Completing the square for a well between two plateaus

(a) A particle on the line has H = −d²/dx² + V with V = −tanh³x + 36 tanh²x − (1/2) tanh x (ħ²/2m = 1). E₀ is its lowest energy. Bound E₀ from below by factorizing H, and from above by a trial state.
(b) As in (a), with V = −tanh³x + 36 tanh²x − 2 tanh x.
(c) As in (a), with V = −tanh³x + 36 tanh²x − 4 tanh x.

Bounds are rounded outwards (lower ones down, upper ones up). Gaps, and the percentages by which bounds miss, come from the rounded numbers as printed.

(a) Put t = tanh x ∈ (−1, 1), so that t′ = 1 − t² and V = −t³ + 36t² − t/2, which tends to 75/2 on the left and 69/2 on the right.

For real W(x), integrating ‖ψ′ + Wψ‖² by parts gives H = A†A + U, with A = d/dx + W and U = V + W′ − W². As A†A ≥ 0, E₀ ≥ inf U, and a number lies under U if the difference can be written with no negative term.

With W = at, U = −t³ + (−a² − a + 36)t² − t/2 + a, and inf U is largest near a = 5.40. For W = 27t/5,
  W′ = 27/5 − 27t²/5 and W² = 729t²/25
  U = −t³ + 36t²/25 − t/2 + 27/5
  U − 267/50 = −t³ + 36t²/25 − t/2 + 3/50 = (1 − t)[(t − 11/50)² + 29/2500] ≥ 0
so E₀ ≥ 267/50 = 5.34.

With W = bt + a, U = −t³ + (−b² − b + 36)t² − (2ab + 1/2)t + b − a², and inf U is largest near a = −0.0590 and b = 5.45. For W = 109t/20 − 13/200,
  W′ = 109/20 − 109t²/20 and W² = 11881t²/400 − 1417t/2000 + 169/40000
  U = −t³ + 339t²/400 + 417t/2000 + 217831/40000
  U − 163/30 = (t + 1/10)²(2633/2560 − t) + (243/12800)(t + 91/270)² ≥ 0
so E₀ ≥ 163/30 > 5.43333.

Upper bound. The mean energy of any trial state is at least E₀. Take ψ = φ = e^(x/12) (sech x)^(11/2), so that ψ′/φ = 1/12 − 11t/2. Averaging over the normalized φ², (n + 11)⟨tⁿ⁺¹⟩ = n⟨tⁿ⁻¹⟩ + (1/6)⟨tⁿ⟩, so ⟨t⟩ = 1/66, ⟨t²⟩ = 397/4752 and ⟨t³⟩ = 97/28512. Then
  kinetic = ⟨121t²/4 − 11t/12 + 1/144⟩ = 4367/1728 − 1/72 + 1/144 = 4355/1728
  potential = ⟨−t³ + 36t² − t/2⟩ = −97/28512 + 397/132 − 1/132 = 85439/28512
and E₀ ≤ 4355/1728 + 85439/28512 < 5.51686.

So 5.43333 ≤ E₀ ≤ 5.51686, a gap of 1.5% of the zero-point energy (5.52). Numerically (uncertified) E₀ ≈ 5.516436. On the same scale the lower bounds 5.34000 and 5.43333 miss it by 3.2% and 1.5%, and the upper by 0.0077%. In the numerical state, and for the last W, ⟨A†A⟩ makes up 1% of E₀ − 163/30 and ⟨U − 163/30⟩ the other 99%.

(b) Put t = tanh x ∈ (−1, 1), so that t′ = 1 − t² and V = −t³ + 36t² − 2t, which tends to 39 on the left and 33 on the right.

With W = at, U = −t³ + (−a² − a + 36)t² − 2t + a, and inf U is largest near a = 5.19. For W = 5t,
  W′ = 5 − 5t² and W² = 25t²
  U = −t³ + 6t² − 2t + 5
  U − 24/5 = −t³ + 6t² − 2t + 1/5 = 5(t − 1/5)² + t²(1 − t) ≥ 0
so E₀ ≥ 24/5 = 4.8.

With W = bt + a, U = −t³ + (−b² − b + 36)t² − (2ab + 2)t + b − a², and inf U is largest near a = −0.193 and b = 5.45. For W = 163t/30 − 11/60,
  W′ = 163/30 − 163t²/30 and W² = 26569t²/900 − 1793t/900 + 121/3600
  U = −t³ + 941t²/900 − 7t/900 + 19439/3600
  U − 2699/500 = −t³ + 941t²/900 − 7t/900 + 31/18000 = (49/5580)(t − 31/70)² + t²(1607/1550 − t) ≥ 0
so E₀ ≥ 2699/500 = 5.398.

Upper bound. Take ψ = φ = e^(x/5) (sech x)^(28/5), so that ψ′/φ = 1/5 − 28t/5. Averaging over the normalized φ², (n + 56/5)⟨tⁿ⁺¹⟩ = n⟨tⁿ⁻¹⟩ + (2/5)⟨tⁿ⟩, so ⟨t⟩ = 1/28, ⟨t²⟩ = 71/854 and ⟨t³⟩ = 149/18788. Then
  kinetic = ⟨784t²/25 − 56t/25 + 1/25⟩ = 3976/1525 − 2/25 + 1/25 = 783/305
  potential = ⟨−t³ + 36t² − 2t⟩ = −149/18788 + 1278/427 − 1/14 = 54741/18788
and E₀ ≤ 783/305 + 54741/18788 < 5.48083.

So 5.39800 ≤ E₀ ≤ 5.48083, a gap of 1.5% of the zero-point energy (5.51). Numerically (uncertified) E₀ ≈ 5.480133. On the same scale the lower bounds 4.80000 and 5.39800 miss it by 12% and 1.5%, and the upper by 0.013%. In the numerical state, and for the last W, ⟨A†A⟩ makes up 1% of E₀ − 2699/500 and ⟨U − 2699/500⟩ the other 99%.

(c) Put t = tanh x ∈ (−1, 1), so that t′ = 1 − t² and V = −t³ + 36t² − 4t, which tends to 41 on the left and 31 on the right.

With W = at, U = −t³ + (−a² − a + 36)t² − 4t + a, and inf U is largest near a = 4.91. For W = 5t,
  W′ = 5 − 5t² and W² = 25t²
  U = −t³ + 6t² − 4t + 5
  U − 21/5 = −t³ + 6t² − 4t + 4/5 = 5(t − 2/5)² + t²(1 − t) ≥ 0
so E₀ ≥ 21/5 = 4.2.

With W = bt + a, U = −t³ + (−b² − b + 36)t² − (2ab + 4)t + b − a², and inf U is largest near a = −0.371 and b = 5.44. For W = 163t/30 − 11/30,
  W′ = 163/30 − 163t²/30 and W² = 26569t²/900 − 1793t/450 + 121/900
  U = −t³ + 941t²/900 − 7t/450 + 4769/900
  U − 1059/200 = −t³ + 941t²/900 − 7t/450 + 7/1800 = (7/450)(t − 1/2)² + t²(103/100 − t) ≥ 0
so E₀ ≥ 1059/200 = 5.295.

Upper bound. Take ψ = φ = e^(2x/5) (sech x)^(11/2), so that ψ′/φ = 2/5 − 11t/2. Averaging over the normalized φ², (n + 11)⟨tⁿ⁺¹⟩ = n⟨tⁿ⁻¹⟩ + (4/5)⟨tⁿ⟩, so ⟨t⟩ = 4/55, ⟨t²⟩ = 97/1100 and ⟨t³⟩ = 27/1625. Then
  kinetic = ⟨121t²/4 − 22t/5 + 4/25⟩ = 1067/400 − 8/25 + 4/25 = 1003/400
  potential = ⟨−t³ + 36t² − 4t⟩ = −27/1625 + 873/275 − 16/55 = 51248/17875
and E₀ ≤ 1003/400 + 51248/17875 < 5.37453.

So 5.29500 ≤ E₀ ≤ 5.37453, a gap of 1.4% of the zero-point energy (5.49). Numerically (uncertified) E₀ ≈ 5.374134. On the same scale the lower bounds 4.20000 and 5.29500 miss it by 21% and 1.4%, and the upper by 0.0072%. In the numerical state, and for the last W, ⟨A†A⟩ makes up 1% of E₀ − 1059/200 and ⟨U − 1059/200⟩ the other 99%.